Stretching zero-point energy of difluoroalumane

Consider the 3 bonds of difluoroalumane (SMILES [F][AlH][F]), leaving out all other motion: 1 and 2 are Al–F (1.644 Å, a = 1.83 Å⁻¹); 3 is Al–H (1.552 Å, a = 1.35 Å⁻¹). With Δrᵢ a bond's extension and aᵢ its Morse parameter, let xᵢ = aᵢΔrᵢ ∈ ℝ, pᵢ = −i∂/∂xᵢ and yᵢ = 1 − exp(−xᵢ). Wilson's kinetic matrix and B3LYP/def2-TZVPP force constants, rounded and without couplings under 0.4%, give symmetric matrices g and f. In cm⁻¹, H = p·gp + y·fy, with

p·gp = 5.06(p₁² + p₂²) + 31.6p₃² − 2p₁p₂ − 1.6(p₁p₃ + p₂p₃),
y·fy = 35800(y₁² + y₂²) + 33100y₃² + 1900y₁y₂ + 1100(y₁y₃ + y₂y₃).

Bound its lowest eigenvalue E. All claims are about this model, not about experiment.

Bounds, including any figure marked "at least", are rounded outwards (lower ones down, upper ones up); within lower bounds, ε and d·η/2 are rounded up, and the bonds' energies down, while the full N is shrunk slightly. The percentages below come from the printed numbers.

Uncoupled, each bond would be a Morse oscillator with energy √(gᵢᵢfᵢᵢ) − gᵢᵢ/4, in all 2·424.350 + 1014.822 = 1863.522. Since |2gᵢⱼpᵢpⱼ| ≤ ε(gᵢᵢpᵢ² + gⱼⱼpⱼ²) for ε = |gᵢⱼ|/√(gᵢᵢgⱼⱼ), and likewise for f, paying for the cross terms leaves the shares (0.738, 0.738, 0.872) of the gᵢᵢ and (0.957, 0.957, 0.968) of the fᵢᵢ. So E ≥ 2·356.75 + 932.73 = 1646.23, and with one quantum in bond 1 the next level is at least 2354.13.

Completing a square with any vector field F(x) gives p·gp ≥ div F − F·g⁻¹F. Take F = N(y − η) for a matrix N with diagonal d, so that div F = Σdᵢ(1 − yᵢ), and put η = f⁻¹d/2. What remains is a quadratic form, and

E ≥ tr N − d·η/2 whenever f − Nᵀg⁻¹N ⪰ 0.

For N = diag(368.3, 368.3, 986.2) that matrix has the pivots 7730, 4840, 0.769, and E ≥ 1722.8 − 9.04. The choice N = √(gf) makes the matrix vanish. Its trace is half the sum of the harmonic frequencies 768.6, 919.1, 2045.2, which before their rounding is at least 1866.450. It has d = (422.15, 422.15, 1022.15) and η = (0.00552, 0.00552, 0.0153), whose unrounded values give d·η/2 ≤ 10.126. A rounded version that passes the test exactly is N = [422.14, −37.4, −17.23; −37.4, 422.14, −17.23; −8.54, −8.54, 1022.13], which gives 1856.284.

From above, take the product of exp(−bᵢ(1 − mᵢ)xᵢ + bᵢyᵢ), with b = (84.11, 84.11, 32.36) and means ⟨y⟩ = m = (0.00556, 0.00556, 0.0153). Its energy is 926.70 (kinetic) + 926.88 (variances) + 10.21 (m·fm). Ritz's method multiplies it by polynomials in y. Each distance below is to the best opposite bound, 1856.34179 or 1856.34213, relative to the anharmonic correction 10.126.

method | bound | distance | time
N diagonal | ≥ 1713.76 | 1410% | 20 ms
N full (9 entries) | ≥ 1856.324 | 0.18% | 3 ms
degree 0 (1 function) | ≤ 1863.8 | 74% | 20 ms
degree 2 (10 functions) | ≤ 1856.45 | 1.1% | 20 ms
degree 4 (35 functions) | ≤ 1856.3439 | 0.021% | 20 ms
degree 6 (84 functions) | ≤ 1856.34213 | 0.0034% | 20 ms

Temple's inequality, with the variance 0.1640 at degree 6 and the next level's bound 2354.13, gives E ≥ 1856.34179. That beats the full N. So 1856.34179 ≤ E ≤ 1856.34213 for difluoroalumane, and the uncoupled value is too high by at least 7.1.

Forcing some entries of N to zero, and maximizing its trace again, shows what the 2 kinds of pair with the largest |NᵢⱼNⱼᵢ| are worth; the loss is the fall in the lower bound. Couplings are relative to the geometric mean of the diagonal, and the correlation of the y's is the Ritz state's.

pairs | bonds | in g | in f | correlation | loss
(1,2) | Al–F, Al–F | −0.198 | 0.027 | −0.114 | 74
(1,3) (2,3) | Al–F, Al–H | −0.063 | 0.016 | −0.036 | 49

For other masses, recalculate the full N, and the Ritz value at degree 6 with b and m adapted to the new g. A deuteron on bond 3 makes g₃₃ = 16.37 and 1572.261 ≤ E ≤ 1572.283.

Gaps and ratios use the printed bounds unless stated. Intermediate decimals and uncertified values are each rounded from full precision. The final lower bound is from Temple's inequality. The rounded N that is printed proves less.